Proving the ground-state spin of a seven-site cluster with 10 bonds as a site energy varies

The seven sites have one orbital each, and the 10 bonds are 1–2–3–4, 1–4, 1–5, 1–6, 1–7, 2–6, 2–7 and 3–5. The Hamiltonian is H = −t Σ hᵢⱼ + U Σ nᵢ↑nᵢ↓, where hᵢⱼ = Σσ (c†ᵢσ cⱼσ + h.c.) hops along a bond. Here t = 1 and U = 12, so energies are in units of t.

Let H(λ) be this Hamiltonian with the energy of site 1 raised by λ. E(S) is the finite model's lowest energy with eight electrons and total spin S. Which spin is lowest at each point of 0.5 ≤ λ ≤ 4?

Lower bounds are rounded down, intervals where the spin is proved are rounded inwards, and those that contain a crossing outwards. Percentages come from the printed intervals.

Values on a grid prove nothing in between, but each E is a minimum of functions linear in λ, and so is concave. It therefore lies above the chord through any two lower bounds, between their points, and below the straight line ⟨H(λ)⟩ of any one trial state, whose slope is that state's occupation of the shifted sites. The lower bounds below come from verified Cholesky factorizations (the numbers of multiplets are 490 for S = 0 and 588 for S = 1; 1 s in all), and the lines from the lowest state at each point, rounded upwards.

λ | E(0) ≥ | line above E(0) | E(1) ≥ | line above E(1) | other spins ≥
0.5 | 8.8006 | 8.2129 + 1.1756λ | 8.8316 | 8.2527 + 1.1581λ | 9.0509
1.5 | 9.9348 | 8.2871 + 1.0986λ | 9.9436 | 8.3321 + 1.0744λ | 10.2280
1.8 | 10.2617 | 8.3155 + 1.0813λ | 10.2633 | 8.3596 + 1.0577λ | 10.5661
2 | 10.4769 | 8.3353 + 1.0709λ | 10.4738 | 8.378 + 1.048λ | 10.7885
2.5 | 11.0064 | 8.3868 + 1.0479λ | 10.9925 | 8.4236 + 1.0277λ | 11.3351
4 | 12.5360 | 8.5595 + 0.9942λ | 12.4990 | 8.5646 + 0.9837λ | 12.9127

The lines above E(1) from λ = 2.5 and 4 meet at λ ≈ 3.2045, at a height of 11.7169. The nearest rival chord, under E(0), is at 11.7248 there and clears both ends too, so S = 1 on that whole interval. Between λ = 1.8 and 2, the chord under E(1) minus the line 8.3155 + 1.0813λ above E(0) goes from 0.00146 to −0.0043, which gives S = 0 from 1.8 up to 1.85. Between λ = 2.5 and 2, the chord under E(0) minus the line 8.4236 + 1.0277λ above E(1) goes from 0.01355 to −0.0021, which gives S = 1 from 2.5 down to 2.068. The points were chosen one at a time, each near the middle of a long stretch that was still open. Using every interval's chords and the lines from its two ends, they decide this much:

point added | proved | share of the range left open
0.5 and 4 | S = 0 on (0.5, 0.74); S = 1 on (3.57, 4) | 81%
2 | S = 0 on (0.5, 0.88); S = 1 on (1.96, 2.15) and (3.21, 4) | 61%
1.5 | S = 0 on (0.5, 1.72); S = 1 on (1.92, 2.15) and (3.21, 4) | 36%
2.5 | S = 0 on (0.5, 1.72); S = 1 on (1.92, 4) | 5.7%
1.8 | S = 0 on (0.5, 1.85); S = 1 on (1.9, 4) | 1.4%

The singlet and the triplet cross somewhere in 1.85 ≤ λ ≤ 1.90. At λ = 1.8 their lines' slopes are 1.0813 and 1.0577, so raising λ favours the triplet.